A moment hierarchy for spins 2 on a cuboctahedron with capped triangles

All 20 sites have spin s = 2. H = Σ J Sᵢ·Sⱼ over 48 bonds:
J = 1 on the path 1–2–…–20, 1–13, 1–14, 2–4, 2–13, 2–14, 2–19, 3–19, 4–6, 4–11, 4–19, 5–11, 6–8, 6–11, 6–20, 7–20, 8–10, 8–15, 8–20, 9–15, 10–12, 10–13, 10–15, 11–13, 14–16, 14–17, 15–17, 17–19, 17–20, 18–20
It has 9.5×10¹³ states and 48 site symmetries. Enclose its ground-state energy E₀.

Bounds are rounded outwards (lower ones down, upper ones up). Gaps and percentages come from the printed bounds.

Luttinger–Tisza. As a matrix, J + diag(μ) ⪰ 0 for μ = 1 on {1,3,5,7,9,12,16,18} and 2 on {2,4,6,8,10,11,13,14,15,17,19,20}. Then H + ½Σ μSᵢ² is a sum of squares, and E₀ ≥ −½Σ μ s(s+1) = −½(8×1×6 + 12×2×6) ≥ −96.000. With s² instead, unentangled states have ⟨H⟩ ≥ −64.000.

Or split H into solvable pieces and their symmetry images, and add up the minima. S(A) sums the spins on the sites A:
  0.5 S(1,2,13,14)² ≥ 0 [8 images]
Subtract the squares' s(s+1) terms, 16×6 = 96. So E₀ ≥ −96.

From above, couple spins of sizes a and b to c (a ⊗ b → c), step by step. In a coupled state Sᵢ acts as gᵢS(A) (projection theorem), with g = 1 at first. Joining A to B adds the energy K times the product S(A)·S(B), where K = Σ J gᵢgⱼ over the bonds between them:
  Align S(1,10) to 4: g = 1/2.
  Align S(2,17) to 4: g = 1/2.
  Align S(3,11) to 4: g = 1/2.
  Align S(4,12) to 4: g = 1/2.
  Align S(6,18) to 4: g = 1/2.
  Align S(7,15) to 4: g = 1/2.
  Align S(8,16) to 4: g = 1/2.
  Align S(9,13) to 4: g = 1/2.
  S₅ with S(6,18), 2 ⊗ 4 → 2: product (6 − 6 − 20)/2 = −10, K = 1×(1/2) = 0.5, energy −5; g scales by (6 − 10)/6 = −2/3 and 5/3.
  S(2,17) with S₁₉, 4 ⊗ 2 → 2: product (6 − 20 − 6)/2 = −10, K = 2×1×(1/2) = 1, energy −10; g scales by (20 − 10)/6 = 5/3 and −2/3.
  S(3,11) with S(4,12), 4 ⊗ 4 → 0: product (0 − 20 − 20)/2 = −20, K = 3×1×(1/2)×(1/2) = 0.75, energy −15.
  S(2,17,19) with S₁₄, 2 ⊗ 2 → 0: product (0 − 6 − 6)/2 = −6, K = 2×1×(5/6) = 5/3, energy −10.
  S(1,10) with S(9,13), 4 ⊗ 4 → 0: product (0 − 20 − 20)/2 = −20, K = 3×1×(1/2)×(1/2) = 0.75, energy −15.
  S(7,15) with S(8,16), 4 ⊗ 4 → 0: product (0 − 20 − 20)/2 = −20, K = 3×1×(1/2)×(1/2) = 0.75, energy −15.
  S(5,6,18) with S₂₀, 2 ⊗ 2 → 0: product (0 − 6 − 6)/2 = −6, K = 2×1×(5/6) = 5/3, energy −10.
So E₀ ≤ −5 − 3×10 − 3×15 = −80, with S = 0.

Matrix-product states of spin 0 keeping 10, 30, 100 and 300 multiplets (84 s) certify E₀ ≤ −80.509, −81.712, −82.387 and −82.646. From below, minimize ⟨H⟩ over moments that obey ⟨O†O⟩ ≥ 0 for O in a growing span of operators, and two commutator conditions that any ground state meets. Quadratics are Sᵢ·Sⱼ, Sᵢ×Sⱼ and the symmetric traceless tensors SᵢᵃSⱼᵇ (also with i = j). Gaps are relative to the best trial energy, −82.646:
  the identity and the 20 spins, which is Luttinger–Tisza with the best μ (10 moments, <0.1 s): E₀ ≥ −96.000, gap 16%
  + quadratics on the 48 bonds (128 moments, 0.3 s): E₀ ≥ −87.537, gap 5.9%
  + quadratics on 144 pairs within distance 2 (434 moments, 0.8 s): E₀ ≥ −87.157, gap 5.5%
  + quadratics on all 190 pairs (474 moments, 1 s): E₀ ≥ −87.081, gap 5.4%
  + ⟨[H, Sᵢ·Sⱼ×Sₖ]⟩ = 0 (474 moments, 1 s): E₀ ≥ −87.055, gap 5.3%
  + ⟨[O†, [H, O]]⟩ ≥ 0 (474 moments, 4 s): E₀ ≥ −86.206, gap 4.3%
  + Sᵢ(Sⱼ·Sₖ) and Sᵢ·Sⱼ×Sₖ on connected sites (3275 moments, 41 s): E₀ ≥ −85.021, gap 2.9%
So −4.2511 ≤ E₀/20 ≤ −4.1323. Entanglement gains at least −64 + 82.646 = 18.646, and the enclosure's width, 2.375, is 13% of that.

The quadratics gain 8.919 in reaching −87.081. That bound falls to −89.926 (32% of the gain lost) without Sᵢ·Sⱼ, falls to −96.000 (100% of the gain lost) without Sᵢ×Sⱼ and falls to −87.084 (under 1% of the gain lost) without the tensors.

Uncertified mean ⟨Sᵢ·Sⱼ⟩ in the last relaxation (trial state in brackets), for 160 of the 190 pairs:
  distance 1: −2.01 (−1.83) on 24 pairs like 1–2, −1.53 (−1.61) on 24 pairs like 2–4
  distance 2: 0.48 (0.96) on 12 pairs like 1–3, 0.57 (0.24) on 48 pairs like 1–4, 0.25 (0.90) on 24 pairs like 2–6, 0.45 (0.20) on 12 pairs like 2–11
  distance 3: −1.37 (−1.46) on 12 pairs like 1–5
  distance 4: −0.73 (−2.86) on 4 pairs like 1–7
The pieces' gap of 16% arises as the trial state's unrounded correlations give 0.5 S(1,2,13,14)² ≈ 1.7 against 0.

With ⟨H⟩ at most the trial energy, quadratics and commutators certify that in any ground state ⟨Sᵢ·Sⱼ⟩, averaged over the 24 pairs like 2–4, is in [−2.17, −0.72], out of [−6, 4]. Likewise S(S+1) ≤ 103.9, so the total spin is at most 9.